The lowest band of a two-dimensional electron in a reversing magnetic field

H = −∂²/∂x² + (−i∂/∂y − A(x))² + V(x) acts in the continuum plane. The field B = A′ is −2 for x < 0, 0 for 0 < x < 1, 0.5 for 1 < x < 1.5 and 1 for x > 1.5, and A(0) = 0. V is 0.5 for 1 < x < 1.5, and otherwise 0. Enclose E, the bottom of the spectrum.

Bounds are rounded outwards (lower ones down, upper ones up), and the least values of G and the parabolas' minima are rounded down. Gaps come from the printed numbers.

Here A = −2x, 0, ½x − 0.5 and x − 1.25 in turn. For ψ = e^(iky)f(x), the potential for f is (A − k)² + V, with lowest level E(k). The commutator of the two velocities gives H ≥ −B + V ≥ −1. Dropping the field altogether gives 0.

From above, take f = 21 + 8x − 4x² on −1.5 < x < 3.5, and 0 elsewhere.
x | ∫f² | ∫f′² | ∫Af² | ∫A²f²
−1.5 to 0 | 1359/5 | 312 | 4563/20 | 10287/35
0 to 1 | 8423/15 | 64/3 | 0 | 0
1 to 1.5 | 4564/15 | 8/3 | 1801/48 | 521/84
1.5 to 3.5 | 7936/15 | 992/3 | 6656/15 | 48752/105
The best k is ⟨A⟩ ≈ 0.42564, with energy 0.4000 + 0.4587 − 0.1812 + 0.0913 (the last from V), so E ≤ 0.769.

At k = 0.4, for any continuous F, expanding ∫(f′ + Ff)² ≥ 0 bounds E(k) by the least of G = F′ − F² + (A − 0.4)² + V.
x | F | G | least
below −0.5 | −0.28 + 1.6x | 1.6816 + 2.496x + 1.44x² | 0.600
−0.5 to −0.25 | −0.36 + 1.44x | 1.4704 + 2.6368x + 1.9264x² | 0.633
−0.25 to 0 | −0.44 + 1.12x | 1.0864 + 2.5856x + 2.7456x² | 0.611
0 to 0.25 | −0.44 + 0.64x | 0.6064 + 0.5632x − 0.4096x² | 0.606
0.25 to 0.5 | −0.41 + 0.52x | 0.5119 + 0.4264x − 0.2704x² | 0.601
0.5 to 0.75 | −0.39 + 0.48x | 0.4879 + 0.3744x − 0.2304x² | 0.617
0.75 to 1 | −0.39 + 0.48x | 0.4879 + 0.3744x − 0.2304x² | 0.631
1 to 1.25 | 0.05 + 0.04x | 1.3475 − 0.904x + 0.2484x² | 0.605
1.25 to 1.5 | −0.05 + 0.12x | 1.4275 − 0.888x + 0.2356x² | 0.625
1.5 to 1.75 | −0.89 + 0.68x | 2.6104 − 2.0896x + 0.5376x² | 0.600
1.75 to 2 | −0.96 + 0.72x | 2.5209 − 1.9176x + 0.4816x² | 0.612
2 to 2.25 | −0.96 + 0.72x | 2.5209 − 1.9176x + 0.4816x² | 0.612
2.25 to 2.5 | −0.87 + 0.68x | 2.6456 − 2.1168x + 0.5376x² | 0.604
above 2.5 | −1.67 + x | 0.9336 + 0.04x | 1.033
So E(0.4) ≥ 0.600, against an uncertified estimate of 0.681.

Outside −4 ≤ k ≤ 4.25, |A − k| ≥ 4 for 0 ≤ x ≤ 1.5. Any zero of A − k then has 2.5 magnetic lengths of uniform field on each side. Cut out with Neumann ends, that oscillator starts above 0.98|B|, and the potential is higher everywhere else, so E(k) ≥ 0.98. In between, E(k) − k² is a minimum of functions linear in k, so it's concave and lies above its chords. Fine step potentials bound E(k) at each node:
k | E(k) ≥ | parabola below E back to the last node (rounded) | its minimum
−4 | 17.798 | – | –
0 | 0.772 | k² − 0.2565k + 0.7720 | 0.772 at 0
0.3 | 0.682 | k² − 0.6000k + 0.7720 | 0.682 at 0.3
0.5 | 0.692 | k² − 0.7500k + 0.8170 | 0.676 at 0.38
1 | 0.863 | k² − 1.1580k + 1.0210 | 0.685 at 0.58
1.8 | 0.995 | k² − 2.6350k + 2.4980 | 0.762 at 1.32
2.6 | 0.999 | k² − 4.3950k + 5.6660 | 0.836 at 2.20
3.4 | 0.999 | k² − 6.0000k + 9.8390 | 0.839 at 3.00
4.25 | 0.999 | k² − 7.6500k + 15.4490 | 0.818 at 3.83
The weakest stretch, 0.3 to 0.5, gives E ≥ 0.676.

Finite elements at k = 0.36 give E ≤ 0.679837. Adding nodes where the bound is weakest, with each E(k) bounded to five places:
nodes | weakest k | lower | gap/max abs(B) | seconds
2 | 1.14 | −8.7 | 4.7 | 0.9
4 | 0.19 | 0.21 | 0.23 | 1
7 | 0.45 | 0.56 | 0.060 | 2
11 | 0.36 | 0.67972 | 5.9e-5 | 3
12 | 0.36 | 0.679782 | 2.8e-5 | 4
With 12 nodes, the parabolas stay above the unrounded upper bound outside [0.35, 0.38], so any minimizing k lies there.

At k = 0.36, ⟨x⟩ ≈ 0.97, ⟨(A − k)²⟩ ≈ 0.241 and E″ ≈ 1.3, and the regions hold 0.14583, 0.37832, 0.19151 and 0.28434 of the state (uncertified). The band dips at least 0.320 below the bulk Landau level 1.